Raising a 2-RDM bound without knowing the answer: 8 electrons in 6 orbitals of the molecule CH₄S₂ (SMILES CSS) with its C–S2–S3 angle at 125°

The molecule CH₄S₂ (SMILES CSS, with its heavy atoms numbered from the left), with its C–S2–S3 angle set to 125°. Bond lengths in Å: C–S2 1.82; S2–S3 2.04. We keep 8 electrons in 6 localized RHF/6-31G* orbitals, and freeze the other 34. Filled in the mean field: 1 = σ(C–S2), 2 = σ(S2–S3), 3 = p(S2), 4 = sp(S2). Empty: 5 = σ*(S2–S3), 6 = σ*(C–S2).

H = Σ h_pq E_pq + ½ Σ (pq|rs)(E_pq E_rs − δ_qr E_ps), where E_pq = a_p†a_q + b_p†b_q, and a and b annihilate up and down electrons. Our bounds are for this finite model, defined by these rounded integrals, with h_pq = h_qp, (pq|rs) = (qp|rs) = (rs|pq) and all others zero. Repulsion integrals under 10 were replaced by their mean field. All energies are in millihartree.
h11 = −3410, h22 = −3334, h33 = −3159, h44 = −3485, h55 = −2575, h66 = −2589, h12 = −95, h13 = −1, h14 = −237, h15 = −3, h16 = 403, h23 = 1, h24 = −243, h25 = −470, h26 = 21, h45 = −26, h46 = 56, h56 = −2
(11|11) = 610, (11|22) = 319, (11|33) = 389, (11|44) = 367, (11|55) = 314, (11|66) = 520, (22|22) = 565, (22|33) = 376, (22|44) = 358, (22|55) = 451, (22|66) = 311, (33|33) = 466, (33|44) = 454, (33|55) = 351, (33|66) = 363, (44|44) = 582, (44|55) = 361, (44|66) = 366, (55|55) = 412, (55|66) = 304, (66|66) = 500
(12|12) = 12, (13|13) = 26, (14|14) = 19, (15|15) = 15, (16|16) = 125, (23|23) = 24, (24|24) = 21, (25|25) = 105, (26|26) = 13, (34|34) = 82, (35|35) = 18, (36|36) = 18, (45|45) = 42, (46|46) = 37, (56|56) = 15
(11|14) = 37, (11|15) = −10, (11|16) = 18, (11|25) = 82, (11|26) = −27, (11|45) = −18, (11|46) = −57, (22|12) = 13, (22|15) = 24, (22|16) = −70, (22|24) = 42, (22|45) = 55, (22|46) = 15, (33|12) = 10, (33|14) = 19, (33|16) = −77, (33|24) = 21, (33|25) = 85, (33|46) = −10, (33|56) = 10, (44|15) = −18, (44|16) = −85, (44|25) = 95, (44|26) = 16, (44|45) = −19, (44|46) = 20, (44|56) = 36, (55|15) = 11, (55|16) = −62, (55|24) = 21, (55|45) = 29, (66|14) = 18, (66|16) = 44, (66|25) = 71, (66|26) = −19, (66|46) = −37
(12|15) = 11, (12|16) = −14, (12|25) = 10, (12|56) = −10, (13|34) = 22, (13|36) = −19, (14|16) = −13, (14|45) = −12, (14|46) = −23, (15|45) = 12, (15|56) = −12, (16|25) = −25, (23|34) = 20, (23|35) = 17, (24|25) = 13, (24|45) = 26, (24|46) = 12, (26|46) = 10, (26|56) = 10, (34|35) = 14, (34|36) = −16, (45|46) = 21

We want a good lower bound on the energy E of the lowest singlet, and will compare with a trial state only at the end. The variational 2-RDM (two-electron reduced density matrix) lower bound, or bootstrap, is a semidefinite program. Its unknowns are the one- and two-body moments (expectation values), and it minimizes ⟨H⟩ under conditions that the true state meets. The moments that it finds, the minimizer, need not be those of any state. They can be taken real, and averaged over spin rotations. We start with the sum rules ⟨N⟩ = 8, ⟨E_pq N⟩ = 8⟨E_pq⟩ and ⟨S²⟩ = 0, and with ⟨O†O⟩ ≥ 0 for every O that removes two electrons (the P condition), adds two (Q) or moves one (G). At each step we try further conditions, going on to larger ones, up to a limit, if none gains much. We shortlist them by their results, and from that list keep the cheapest that gains at least two thirds as much as the best.

For orbital 1, say, n1 = E11, m1 = 2 − n1, and S1 is its spin. Numbers are computed in floating point unless they are called proved. Proved bounds are rounded outwards. Unproved energies and gains can be off by 1 in their last digit, as we round them so that they add up. Working uses the printed numbers, an expectation value given without working uses the unrounded moments, and a 0 may be a small number rounded.

Step 1. P, Q and G give −15896.416. We show a few of the moments, rounded, in units of 10⁻⁴.
moment | meaning | minimizer
n5 | electrons in σ*(S2–S3) | 236
n6 | electrons in σ*(C–S2) | 224
m1 | holes in σ(C–S2) | 201
m1n6 | holes in σ(C–S2) times electrons in σ*(C–S2) | 392
m2n5 | holes in σ(S2–S3) times electrons in σ*(S2–S3) | 353
n5n6 | electrons in σ*(S2–S3) times electrons in σ*(C–S2) | 165
S2·S5 | spin correlation of σ(S2–S3) and σ*(S2–S3) | −7
S2·S4 | spin correlation of σ(S2–S3) and sp(S2) | −7
S1·S6 | spin correlation of σ(C–S2) and σ*(C–S2) | −6
E61² | a pair from σ(C–S2) to σ*(C–S2) | −1891
E52² | a pair from σ(S2–S3) to σ*(S2–S3) | −1790
E61E52 | electrons from σ(C–S2) to σ*(C–S2) and from σ(S2–S3) to σ*(S2–S3) | 623

Erdahl's T1 condition is ⟨O†O + OO†⟩ ≥ 0 for any sum O of products of three annihilators. The three-body terms cancel. T2 is like T1, but for products of a creator followed by two annihilators. The negative eigenvalues of the whole T1 matrix, over spin orbitals, add up to −122 in those units, with most weight on products of the orbitals 126 (12%), 256 (9%), 455 (9%) and 166 (9%). Those of T2 add up to −1237, led by 5†16 (5%), 6†16 (5%), 1†46 (4%) and 1†16 (3%).

Braces limit O to some orbitals. Three sets in braces give the orbitals for each of O's three factors. We can ask that a few orbitals have a positive reduced density matrix, with only the electron numbers and spins that the other orbitals can complete. Its higher moments are new unknowns, shared with any other condition on those orbitals.
A condition's cost is its number of Lagrange multipliers: one for an equation or inequality, and r(r + 1)/2 for each spin block with r rows, which makes 2034 for P, Q and G. Its least eigenvalue is that of its matrix at the current minimizer, in the moments' units, with a row for each distinct product of operators. Its gain is the rise in the bound when we add it and solve again. A density matrix has a row for each allowed state. Higher moments are chosen to make the least eigenvalue as large as possible, even where kept conditions share them.
To search for good orbitals for a type of condition, we estimate the gains of many choices, solve with up to three of the most promising, and list the best. In all we solve with 22 conditions, and list 9.
condition | cost | least eigenvalue | gain
T2 on {5,6}†{6}{1,2,6} | 65 | −5.7 | 0.037
T1 on {1}{1,4,6}{2,4,6} | 72 | −4.8 | 0.043
density matrix of {1,5,6} | 91 | −3.1 | 0.155
T1 on {1,2,4,6} | 220 | −5.7 | 0.059
density matrices of {1,4,6}, {1,5,6} and {2,4,5} | 273 | −3.1 | 0.216
T2 on {5,6}†{5,6}{1,2,4,6} | 570 | −10 | 0.117
T1 on {1,2,4,5,6} | 875 | −14 | 0.322
T1 on {1,4}{1,2,3,5,6}{2,3,4,5,6} | 1411 | −11 | 0.268
T2 on {1,2,4,6}†{5,6}{1,2,4} | 1476 | −11 | 0.418
We keep T1 on {1,2,4,5,6}, and the bound rises to −15896.094.

Step 2. From here on we mostly pick moments that have changed a lot.
moment | meaning | last minimizer | minimizer
m1n5 | holes in σ(C–S2) times electrons in σ*(S2–S3) | 136 | 72
m2n6 | holes in σ(S2–S3) times electrons in σ*(C–S2) | 112 | 60
n5n6 | electrons in σ*(S2–S3) times electrons in σ*(C–S2) | 165 | 95
E53² | a pair from p(S2) to σ*(S2–S3) | −407 | −449
E63² | a pair from p(S2) to σ*(C–S2) | −361 | −397

The negative eigenvalues of T2 add up to −649, led by 6†16 (4%), 6†56 (4%), 5†56 (3%) and 1†16 (3%).

The Brillouin conditions are ⟨[H, E_pq]⟩ = 0, which holds in any eigenstate.
We solve with 5 conditions, and list 3.
condition | cost | least eigenvalue | gain
Brillouin conditions | 15 | – | 0.000
T2 on {1,5,6}†{1,2}{5,6} | 378 | −5.0 | 0.116
density matrices of {1,2,5,6} and {1,4,5,6} | 1014 | −0.95 | 0.703
We keep the density matrices of {1,2,5,6} and {1,4,5,6}, and the bound rises to −15895.391.

Step 3.
moment | meaning | last minimizer | minimizer
m1n5 | holes in σ(C–S2) times electrons in σ*(S2–S3) | 72 | 19
m2n6 | holes in σ(S2–S3) times electrons in σ*(C–S2) | 60 | 18
n5n6 | electrons in σ*(S2–S3) times electrons in σ*(C–S2) | 95 | 25
E21² | a pair from σ(C–S2) to σ(S2–S3) | 34 | 22
E31² | a pair from σ(C–S2) to p(S2) | 43 | 29

The negative eigenvalues of T1 add up to −5, led by 255 (22%), 355 (17%), 166 (15%) and 256 (10%). Those of T2 add up to −97, led by 1†25 (4%), 4†35 (4%), 4†25 (4%) and 2†25 (3%).

T2′ extends T2 by letting each of its two squares add its own single annihilators, on any of the same orbitals, to O.
We solve with 12 conditions, and list 9.
condition | cost | least eigenvalue | gain
Brillouin conditions | 15 | – | 0.000
density matrices of {1,2,3}, {1,2,4} and {2,3,6} | 273 | −0.06 | 0.029
T2 on {1,5,6}†{1,2}{5,6} | 378 | 0.33 | 0.000
density matrix of {1,2,4,5} | 507 | −0.07 | 0.089
T2 on {2,3,4}†{4,5,6}{2,3,5,6} | 2208 | −0.60 | 0.006
all of T1 | 2695 | −1.1 | 0.035
T2 on {1,2,4,5,6}†{1,2,4}{2,4,5,6} | 6085 | −1.6 | 0.081
T2 on {1,2,4,5,6}†{1,2,4,5}{2,4,5,6} | 7945 | −1.7 | 0.087
T2′ on {1,2,4,5,6} | 10455 | −3.0 | 0.106
The last addition has cut the gain of T2 on {1,5,6}†{1,2}{5,6} from 0.116 to 0.000. We keep the density matrix of {1,2,4,5}, and the bound rises to −15895.302.

We stop here, as the conditions' gains have become small next to their total so far.

How much is still missing? The bound has risen by 1.114, while the sum of T2's negative eigenvalues, in units of 10⁻⁴, has gone from −1237 to −58. But that sum can't see what T2 itself misses, so a small one doesn't mean a small gap. To know, we need an upper bound.
A configuration lists the number of electrons in each orbital. The upper bound comes from a trial state, here the lowest singlet eigenvector, at −15895.258. Its main configurations, with their weights rounded down, are 222200 97.8%, 022202 0.86%, 202220 0.78%, 112211 0.08%, 222020 0.08%, 212120 0.06%. So the gap was 1.158 and is now 0.044, with 96% of it closed.

These three additions cost 2396. Leaving out each addition in turn would lose 0.003, 0.424 and 0.089. For comparison, P, Q and G would leave 0.756 with all of T1 at a cost of 2695, or 0.008 with all of T2′ at a cost of 30201.

For the conditions that we kept, the Lagrange multipliers write H as a constant plus terms with nonnegative expectation values (a sum-of-squares certificate, too long to print). Rounding them and the trial state, checking in exact arithmetic and rounding the result outwards proves −15895.303 ≤ E ≤ −15895.257.
Evaluating the certificate in the trial state shows where the remaining gap is, rounded so as to add up: 0.012 in P, 0.010 in Q, 0.010 in G, 0.005 in T1 on {1,2,4,5,6}, 0.005 in the density matrices of {1,2,5,6} and {1,4,5,6} and 0.002 in the density matrix of {1,2,4,5}.